Relaxation rate of a kinetically constrained three-state chain

In equilibrium the sites of an infinite chain independently hold 0, 1 or 2, with probabilities 1/3, 1/3 and 1/3. Site i is redrawn at rate 1 in the surroundings ·0, ·1 (the dot is site i), and is frozen otherwise. Bound the generator's gap Δ.

All bounds are rounded outwards (lower ones down, upper ones up). The percentage width comes from the printed bounds, as does the percentage after “at least”, which is rounded down.

Minus the generator is H = Σhᵢ, where hᵢ = g(1 − average over site i), and the rate g depends on the context, which is written with a dot for that site. A site with 1 on its right is always mobile, so that string can spread to free any site, and only constants are invariant.

On 2 free sites (in parentheses) between fixed ones, the nonzero blocks of H are
(00,01,02,10,11,12,20,21,22)0 (and 1 more with this spectrum): [[4,−1,−1,−1,0,0,−1,0,0], [−1,4,−1,0,−1,0,0,−1,0], [−1,−1,2,0,0,0,0,0,0], [−1,0,0,4,−1,−1,−1,0,0], [0,−1,0,−1,4,−1,0,−1,0], [0,0,0,−1,−1,2,0,0,0], [−1,0,0,−1,0,0,4,−1,−1], [0,−1,0,0,−1,0,−1,4,−1], [0,0,0,0,0,0,−1,−1,2]]/3, characteristic polynomial x(x − 1)²(x − 2)²(3x² − 6x + 2)², eigenvalues 0, (3 − √3)/3 (×2), 1 (×2), (3 + √3)/3 (×2), 2 (×2)
(00,10,20)2 (and 1 more with this spectrum): [[2,−1,−1], [−1,2,−1], [−1,−1,2]]/3, eigenvalues 0, 1 (×2)

A short certificate, checked exactly, is M = 0.18{h₁,h₂} + 0.65{h₂,h₃} + 0.17{h₃,h₄} + 0.5{h₁,h₃} + 0.5{h₂,h₄} + {h₁,h₄} + 0.08h₁ + 0.4h₂ + 0.4h₃ + 0.06h₄ ≥ 0, with h² = h. The anticommutators have total weight 1 at each distance up to 3, as in H², and farther terms commute and have products ≥ 0. So the translates of M add up to at most H² − 0.06H, and Δ ≥ 0.06.

Upper bounds. A test function Σₓe^(ikx)uₓ gives Δ ≤ f/S, its Dirichlet form over its variance, per site. Below, [w] is 1 where the string w occurs and 0 elsewhere. For u = [222] at k = 0, f sums probability × rate × |change|² over one direction of each move that contributes: 22(2→0)0 1/81 × 1/3 × 1; 22(2→0)1 1/81 × 1/3 × 1; 22(2→1)0 1/81 × 1/3 × 1; 22(2→1)1 1/81 × 1/3 × 1. S is the Fourier sum of the covariances at all distances. The best few distinct bounds from each length of string, with k the best multiple of π/2 or π/3 for each u:
u | mean | covariance at distance 0, 1, … | k | S | f | Δ ≤
[0] | 1/3 | 2/9 | 0 | 2/9 | 4/27 | 2/3
[02] | 1/9 | 8/81, −1/81 | π | 10/81 | 4/81 | 2/5
[22] | 1/9 | 8/81, 2/81 | 0 | 4/27 | 4/81 | 1/3
[022] | 1/27 | 26/729, −1/729, −1/729 | π/2 | 28/729 | 4/243 | 3/7
[222] | 1/27 | 26/729, 8/729, 2/729 | 0 | 46/729 | 4/243 | 6/23
Optimizing u on 1, 2, 3, 4, 5 sites (2, 6, 18, 54, 162 parameters, 0.1 s) gives Δ ≤ 2/3, 1/3, 0.236, 0.193, 0.169.

Lower bounds. Let εₘ be the least nonzero level of m consecutive terms with the worst fixed boundary. Terms more than 1 apart commute, so their products are ≥ 0, and ‖h‖ ≤ 1. Squaring the block and adding its translates, as Knabe did, then gives Δ ≥ (mεₘ − 1)/(m − 1), which no length below makes positive. Gosset and Mozgunov's weights j(m + 1 − j) on the terms give (35/32)(ε₅ − 1/7) at m = 5. More flexibly, a semidefinite program makes Σᵢⱼhᵢhⱼ/(m − |i − j|) − γΣhᵢ/m + Y⊗1 − 1⊗Y ≥ 0 on the block, where Y acts on the excited states of m − 1 terms, within each class of strings that they connect. Over all translates Y cancels and only distant products are missing, so H² ≥ γH and Δ ≥ γ.
m | largest matrix | εₘ ≥ | that boundary | Gosset–Mozgunov | unknowns in Y | γ | seconds
2 | 9 | 0.4226 | …0 | none | 6 | fails (≈ −0.15) | 0.01
3 | 27 | 0.2661 | …0 | none | 78 | 0.0715 | 0.05
4 | 81 | 0.2073 | …0 | 0.00869 | 780 | 0.0954 | 0.6
5 | 243 | 0.1770 | …0 | 0.0373 | 7260 | 0.103 | 76

What mattered at m = 4. Each version of that inequality is limited by a worst block state (uncertified), whose products at distance 0, 1, … add up to about the best γ, in units of its energy. With Y = 0 it has 14, 36, 36, 14% of its energy on successive terms (averaged over degenerate states), whereas Y forces equal shares.
version | % of its energy in the leading contexts | products by distance | γ
Y = 0 | ·0: 50, ·1: 50 | 1.000, −1.090, 0.058, 0.002 | none
no products beyond distance 1 | ·0: 50, ·1: 50 | 1.000, −1.040 | none
full | ·0: 50, ·1: 50 | 1.0000, −0.9679, 0.0584, 0.0050 | 0.0954

So 0.103 ≤ Δ ≤ 0.169, a width of 39% of the upper bound. The level ε₅ exceeds Δ by at least 4.7%.